Is there a bond in the 3dδ state of an electron and the charges 1.5 and 1?

An electron in ℝ³ has H = −½Δ − 1.5/r_A − 1/r_B in atomic units, with A and B fixed R apart. In ξ = (r_A+r_B)/R and η = (r_B−r_A)/R, the level that becomes 3d in the united atom, 3dδ, has axial angular momentum m = 2, no node in ξ and no node in η. With its energy E(R), does W = E + 1.5/R have a well, or dip under its limit at infinite R?

Bounds are rounded outwards (lower ones down, upper ones up), with R²E rounded down and distances after "good to" up. The percentage and the limit on t come from the printed numbers, and are rounded down.

At large R, 3dδ becomes A's n = 3 parabolic state with n₁ = 0, n₂ = 0, at −1/8. There W ≈ −1/8 + 1/(2R) + 16/R³ (uncertified), which repels at long range through the charges 1 and 0.5 of the fragments.

With E = −2p²/R², 2r_Ar_B(H−E) is the sum of X = −∂(ξ²−1)∂ + 4/(ξ²−1) + p²(ξ²−1) − 2.5Rξ on ξ > 1 and Y = −∂(1−η²)∂ + 4/(1−η²) + p²(1−η²) − 0.5Rη on |η| < 1. X's lowest eigenvalue α and Y's lowest β grow with p and cancel at the level, so 3dδ lies above a trial energy exactly when α + β > 0 there. On Laguerre and Legendre series, X and Y are diagonal plus a sum of squares. Dropping the squares beyond a cut gives exact floors under α and β, and zeroing the coefficients beyond it gives ceilings. At R = 46, cuts at N Laguerre and L Legendre terms give:
N | L | W ≥ | W ≤ | above −1/8?
2 | 4 | −0.3341 | −0.0859 | undecided
2 | 6 | −0.2303 | −0.1045 | undecided
2 | 8 | −0.1423 | −0.1122 | undecided
2 | 10 | −0.1159 | −0.1138 | yes
2 | 12 | −0.1142 | −0.1139 | yes
3 | 14 | −0.1140 | −0.1139 | yes

By the virial theorem the product RE falls as R grows, with slope −⟨−½Δ⟩. So a floor under E at R keeps W ≥ −1/8 inwards as far as (RE + 1.5)/(−1/8). From R = 50:
E(50) ≥ −0.145, so RW ≥ 50×(−0.145) + 1.5 = −5.75, good to 46.
E(46) ≥ −0.147, so RW ≥ 46×(−0.147) + 1.5 = −5.262, good to 42.1.
E(42.1) ≥ −0.149, so RW ≥ 42.1×(−0.149) + 1.5 = −4.7729, good to 38.2.
E(38.2) ≥ −0.151, so RW ≥ 38.2×(−0.151) + 1.5 = −4.2682, good to 34.2.
E(34.2) ≥ −0.154, so RW ≥ 34.2×(−0.154) + 1.5 = −3.7668, good to 30.2.
E(30.2) ≥ −0.158, so RW ≥ 30.2×(−0.158) + 1.5 = −3.2716, good to 26.2.
E(26.2) ≥ −0.163, so RW ≥ 26.2×(−0.163) + 1.5 = −2.7706, good to 22.2.
E(22.2) ≥ −0.17, so RW ≥ 22.2×(−0.17) + 1.5 = −2.274, good to 18.2.
E(18.2) ≥ −0.179, so RW ≥ 18.2×(−0.179) + 1.5 = −1.7578, good to 14.1.
E(14.1) ≥ −0.194, so RW ≥ 14.1×(−0.194) + 1.5 = −1.2354, good to 9.9.
E(9.9) ≥ −0.22, so RW ≥ 9.9×(−0.22) + 1.5 = −0.678, good to 5.5.
E(5.5) ≥ −0.269, so RW ≥ 5.5×(−0.269) + 1.5 = 0.0205, which isn't negative.
These 12 steps (50 ms) prove W ≥ −1/8 for all R ≤ 50. They exclude neither a well above −1/8 nor one beyond 50. The 0.5/R alone would allow steps of 0.5/(1/8) ≈ 4; the first is 4, and the shortest but the last 3.9.

As the lowest level of its symmetry, 3dδ also has a concave R²E, since in lengths scaled by R it is the minimum of expectation values that are linear in R. So its chords are floors, and 5 of them (with coefficients shown rounded) do the same work:
0 to 5: R²E from 0 to −6.89, so W ≥ 0.122/R ≥ 0.02440
5 to 10: R²E from −6.89 to −21.84, so W ≥ 8.06/R² − 1.49/R ≥ −0.06840
10 to 20: R²E from −21.84 to −69.53, so W ≥ 25.85/R² − 3.269/R ≥ −0.10335
20 to 30: R²E from −69.53 to −142.12, so W ≥ 75.65/R² − 5.759/R ≥ −0.10961
30 to 50: R²E from −142.12 to −362.24, so W ≥ 188.06/R² − 9.506/R ≥ −0.12013

At R = 46, E ≤ −0.14660 lies at least 0.0216 under −1/8, which is at least 66.2% of the repulsion 1.5/46. Multiplying both charges by t and dividing R by t multiplies E by t² and the repulsion by t³, so 3dδ would dip under its limit for t < 0.662.